Moment hierarchy for the spin-1/2 XY model in a field on the breathing kagome lattice, J = (1, 0.5), h = 1

Spins 1/2 with Pauli matrices X, Y, Z sit on the infinite breathing kagome lattice. Its 2D cell has three sites (A1 to A3), and A2(1,−1) is A2 shifted by (1,−1) cells. Each cell's six bonds form two symmetry classes:
class 1, J₁ = 1: A1–A2, A1–A3, A2–A3 (making triangles)
class 2, J₂ = 0.5: A1–A2(1,−1), A1–A3(0,−1), A2–A3(−1,0) (making triangles)
H = Σ J (XᵢXⱼ + YᵢYⱼ) − h Σ Zᵢ counts each bond once, with h = 1. Bound the ground-state energy per site, e.

Bounds and proved ranges are rounded outwards (lower ends down, upper ends up), and a tiny safety margin can shift even round values. Gaps and percentages come from the printed numbers.

Let t₁, t₂ be the means of ⟨XX + YY⟩ over each class and m that of ⟨Z⟩ over the sites. Then e = t₁ + 0.5 t₂ − m. Averaged over spin rotations about z, a bond has ⟨XX⟩ = ⟨YY⟩ = t/2. Let each bond take the field (1/3)|J| from each end. One bond splits into blocks with ZZ = −1 and 1, with levels −2, 2, −2/3, 2/3 in class 1; −1, 1, −1/3, 1/3 in class 2. Term by term, e ≥ −2 − 1 = −3.0000.

Any state bounds e from above. These repeat a unit along the given cell vectors, perhaps with commuting or disjoint gates on top, so that interval arithmetic can evaluate them on the infinite lattice.
optimized unit | repeated by | e ≤
three unentangled spins | (1,0) (0,1) | −1.0833
three spins with 6 commuting gates exp(−iθSᶻSᶻ), one a bond, in local axes | (1,0) (0,1) | −1.1126
one 15-site cluster | (2,−3) (1,1) | −1.1564
one 15-site cluster joined by four 3-site gates | (2,−3) (1,1) | −1.1657

The matrix ⟨P†Q⟩ over any list of operators is positive semidefinite in every state. A ground state averaged over symmetries keeps its energy, so entries can be equated under translations and 6 point operations, and many vanish or coincide by spin symmetries and time reversal. Optimizing over the remaining entries, or moments, is a semidefinite program, whose dual certificate is verified in interval arithmetic. The list is centred on A1, with 1 included, and reach is the sum of an operator's sites' distances from the centre, in bonds. For example, with A1, A2, A3(0,−1), A3 as sites 0 to 3, the matrix's real part includes
P \ Q | X₀ | X₁ | X₂ | iZ₀Y₂ | iZ₀Y₃
X₀ | 1 | (1/2)t₁ | (1/2)t₂ | (1/2)t₂ | (1/2)t₁
X₁ | (1/2)t₁ | 1 | ⟨X₁X₂⟩ | 0 | 0
X₂ | (1/2)t₂ | ⟨X₁X₂⟩ | 1 | −⟨Z₀Z₂⟩ | 0
iZ₀Y₂ | (1/2)t₂ | 0 | −⟨Z₀Z₂⟩ | 1 | ⟨Y₂Y₃⟩
iZ₀Y₃ | (1/2)t₁ | 0 | 0 | ⟨Y₂Y₃⟩ | 1

rung | operators added (how many) | moments | e ≥ | relative gap to −1.1657 | uncertified t₁, t₂, m | seconds
1 | X, Y, Z to reach 1 (15); H's own bond strings to reach 1 (8) | 15 | −1.3820 | 19% | −0.76, −0.76, 0.24 | <0.1
2 | X, Y, Z to reach 3 (81); H's own bond strings to reach 4 (36) | 173 | −1.3334 | 14% | −0.67, −0.67, 0.33 | <0.1
3 | other Pauli strings on bonds to reach 2 (42) | 310 | −1.2314 | 5.6% | −0.52, −0.50, 0.46 | 0.1
4 | products of spins two steps apart to reach 2 (108) | 745 | −1.2184 | 4.5% | −0.52, −0.48, 0.46 | 0.4
5 | three-spin products to reach 2 (162) | 1227 | −1.2140 | 4.1% | −0.51, −0.47, 0.47 | 1
6 | other Pauli strings on bonds to reach 4 (126); three-spin products to reach 4 (594) | 6565 | −1.2064 | 3.5% | −0.51, −0.47, 0.46 | 43
Three-spin products live on connected triples.

Starting from rung 5's −1.2140, each group of operators is either dropped or extended by one shell, and the extensions' gains were used to choose rung 6:
operators | e ≥ if dropped | next reach (how many) | moments | e ≥ if extended
X, Y, Z | −1.2158 | 4 (135) | 2003 | −1.2139
H's own bond strings | −1.2220 | 5 (68) | 1721 | −1.2134
other Pauli strings on bonds | −1.2151 | 3 (98) | 1541 | −1.2127
products of spins two steps apart | −1.2247 | 3 (180) | 1863 | −1.2128
three-spin products | −1.2184 | 3 (378) | 2011 | −1.2091
Dropping products of spins two steps apart costs most, 0.0107 or 22% of that rung's gap. Of the extensions that were run, that of three-spin products gains most, 0.0049 or 10% of that rung's gap. Adding other Pauli strings on bonds gained 0.102 at first, but only 0.0011 of that is lost by dropping them now.

Rung 6 raises the −3.0000 found by hand to −1.2064, with a separate certificate that isn't printed. So −1.2064 ≤ e ≤ −1.1657, which is 0.0824 to 0.1231 below the unentangled state's −1.0833. Diagonalizing 12 sites with periods (2,−2) (1,1) gives an uncertified −1.2083, which the lower bound rules out for the infinite lattice. Minimizing and maximizing a mean under rung 5 and e ≤ −1.1657 bounds it too.
symmetry-averaged mean | rung 6, uncertified | best trial state | proved range
t₁ | −0.508 | −0.496 | −0.642 to −0.331
t₂ | −0.467 | −0.406 | −0.590 to −0.331
m | 0.465 | 0.467 | 0.268 to 0.669
XX on A1–A2(1,0) (2 steps) | 0.101 | not run | −0.178 to 0.382
XX on A1–A1(0,1) (2 steps) | 0.101 | not run | −0.178 to 0.382
XX on A1–A1(1,0) (3 steps) | −0.040 | not run | −0.514 to 0.446
XX on A1–A2(−1,0) (3 steps) | −0.051 | not run | not run
XX on A1–A1(1,1) (4 steps) | 0.038 | not run | not run

At other values of h, rung 5 and a state with commuting gates, its repeating unit and angles chosen afresh for each row, give these bounds, beside the rung's uncertified means:
h | e ≥ | e ≤ | relative gap | t₁ | t₂ | m | XX on A1–A2(1,0)
0.25 | −0.9893 | −0.8559 | 16% | −0.65 | −0.63 | 0.11 | 0.06
0.5 | −1.0317 | −0.9048 | 14% | −0.63 | −0.56 | 0.25 | 0.09
0.75 | −1.1107 | −0.9891 | 12% | −0.58 | −0.51 | 0.36 | 0.10
1.25 | −1.3484 | −1.2805 | 5.3% | −0.40 | −0.40 | 0.60 | 0.10
1.5 | −1.5001 | −1.4999 | 0.013% | −0.38 | −0.38 | 0.62 | 0.10
2 | −2.0001 | −1.9999 | 0.010% | 0.00 | 0.00 | 1.00 | 0.00